Certifying the spin gap of an open chain of 11 sites in the Hubbard model

The 11 sites have one orbital each, and the 10 bonds are 1–2–…–11. The Hamiltonian is H = −t Σ hᵢⱼ + U Σ nᵢ↑nᵢ↓, where hᵢⱼ = Σσ (c†ᵢσ cⱼσ + h.c.) hops along a bond. Here t = 1 and U = 1, so energies are in units of t.

For 11 electrons in this finite lattice model, E(S) is the lowest energy with total spin S. Which spin lies lowest, and by how much?

Bounds are rounded outwards (lower ones down, upper ones up). Gaps and percentages come from the rounded numbers.

The one-electron levels are ±1.932, ±1.732, ±1.414, ±1, ±0.518 and 0, so 11 free electrons leave an open shell, with one in the orbital at 0. That level is spanned by |1⟩ − |3⟩ + |5⟩ − |7⟩ + |9⟩ − |11⟩. Sites 1, 3, 5, 7, 9 and 11 form one sublattice, against five in the other, so Lieb's theorem gives S = 1/2, but not the size of the gap. The table has the first four of the six possible spins.

S | multiplets | free electrons | E(S) ≤ (Lanczos vector)
1/2 | 104,544 | −13.19 | −10.703
3/2 | 81,675 | −12.16 | −9.847
5/2 | 24,200 | −10.16 | −8.187
7/2 | 2,904 | −7.33 | −5.860

The trial states suggest Δ = E(3/2) − E(1/2) ≈ 0.856, but a positive lower bound on Δ needs a lower bound on E(3/2) above −10.703. We minimize ⟨H⟩ over moments for which ⟨A†B⟩ is a positive semidefinite matrix, and verify the dual solution in interval arithmetic. The sector enters as ⟨A†Z⟩ = 0 for Z = Σnᵢ − 11 and the total Sᶻ − S and S⁺, which annihilate a multiplet's top state. Moments are averaged over particle–hole conjugation and the symmetry (1↔11, 2↔10, 3↔9, 4↔8, 5↔7). Rung 0 draws A and B from 1, cᵢσ, nᵢ, nᵢ↑nᵢ↓, cᵢ↑cᵢ↓ and the spins Sᵢ, and each later rung adds a family, all together with adjoints, spin-rotated images and i ↔ j.

rung | added | moments | seconds | E(1/2) ≥ | E(3/2) ≥ | Δ ≥ | Δ ≤
0 | – | 247 and 247 | 0.08 | −13.192 | −12.157 | −1.454 | 3.345
1 | nᵢ↓cᵢ↑ on the 11 sites | 332 and 332 | 0.1 | −10.883 | −10.018 | 0.685 | 1.036
2 | Sᶻᵢcⱼ↑ + S⁻ᵢcⱼ↓ on the 10 bonds | 612 and 612 | 0.4 | −10.791 | −9.935 | 0.768 | 0.944
3 | Sᶻᵢcₖ↑ + S⁻ᵢcₖ↓ on the 9 pairs i, k two bonds apart | 1008 and 1008 | 1.5 | −10.757 | −9.918 | 0.785 | 0.910
4 | nᵢcⱼ↑ on the 10 bonds | 1555 and 1555 | 6.6 | −10.748 | −9.895 | 0.808 | 0.901
5 | c†ⱼ↓cᵢ↑cᵢ↓ on the 10 bonds | 2246 and 2246 | 14 | −10.727 | −9.873 | 0.830 | 0.880
6 | c†ᵢσ cⱼσ′ and cᵢσ cⱼσ′ on the 10 bonds | 2595 and 2595 | 22 | −10.726 | −9.871 | 0.832 | 0.879

Rung 1 is the first to prove Δ > 0, and the last bracket is 5.5% as wide as the expected gap. For the other spins, rung 1 without the condition on S⁺ gives E(S) ≥ −8.366 for all S ≥ 5/2. So the ground state is a doublet, and these bounds put every other spin at least 0.832 higher. The differences of each rung's two lower bounds, 0.865, 0.856, 0.839, 0.853, 0.854 and 0.855 from rung 1 on, are only estimates. At rung 4, a rotation-invariant mixture with only ⟨S²⟩ ≥ 15/4 has 761 moments and gives E(3/2) ≥ −10.788, a loss of 0.893. Keeping Sᶻ = 3/2 but dropping the condition on S⁺ gives −9.895, with no loss at these digits.

Some uncertified moments at rung 6, beside the symmetry-averaged trial states', are:

moment | S = 1/2, optimum | S = 1/2, trial | S = 3/2, optimum | S = 3/2, trial
⟨Sᶻ₁⟩ | 0.105 | 0.104 | 0.268 | 0.269
⟨Sᶻ₂⟩ | −0.018 | −0.020 | 0.017 | 0.012
⟨Sᶻ₃⟩ | 0.099 | 0.102 | 0.172 | 0.175
⟨Sᶻ₄⟩ | −0.021 | −0.024 | 0.124 | 0.125
⟨Sᶻ₅⟩ | 0.096 | 0.101 | 0.082 | 0.077
⟨Sᶻ₆⟩ | −0.021 | −0.026 | 0.175 | 0.181
⟨h₁₂⟩ | 1.621 | 1.634 | 1.281 | 1.288
⟨h₂₃⟩ | 1.040 | 1.029 | 1.296 | 1.304
⟨h₃₄⟩ | 1.365 | 1.375 | 0.950 | 0.933
⟨h₄₅⟩ | 1.180 | 1.176 | 1.344 | 1.362
⟨h₅₆⟩ | 1.266 | 1.269 | 1.096 | 1.090
electrons per orbital at −1.000 | 1.976 | 1.977 | 1.949 | 1.969
electrons per orbital at −0.518 | 1.941 | 1.960 | 1.036 | 1.013
electrons per orbital at 0.000 | 1.000 | 1.000 | 1.000 | 1.000
electrons per orbital at 0.518 | 0.059 | 0.039 | 0.964 | 0.987
electrons per orbital at 1.000 | 0.024 | 0.023 | 0.051 | 0.031

For other values of U the first rungs give these lower bounds on Δ.

U | E(1/2) ≤ | E(3/2) ≤ | difference | rung 1 | rung 2 | rung 3 | rung 4 | rung 5 | rung 6
−8 | −44.943 | −39.069 | 5.874 | 3.900 | 4.687 | 4.830 | 5.163 | 5.440 | 5.442
−2 | −19.437 | −17.800 | 1.637 | 1.113 | 1.256 | 1.300 | 1.452 | 1.546 | 1.551
2 | −8.670 | −7.956 | 0.714 | 0.258 | 0.500 | 0.530 | 0.574 | 0.628 | 0.631
4 | −5.897 | −5.393 | 0.504 | −0.267 | 0.158 | 0.229 | 0.269 | 0.336 | 0.340
8 | −3.369 | −3.076 | 0.293 | −0.386 | −0.029 | 0.092 | 0.108 | 0.143 | 0.150
16 | −1.756 | −1.603 | 0.153 | −0.237 | −0.051 | 0.050 | 0.054 | 0.062 | 0.066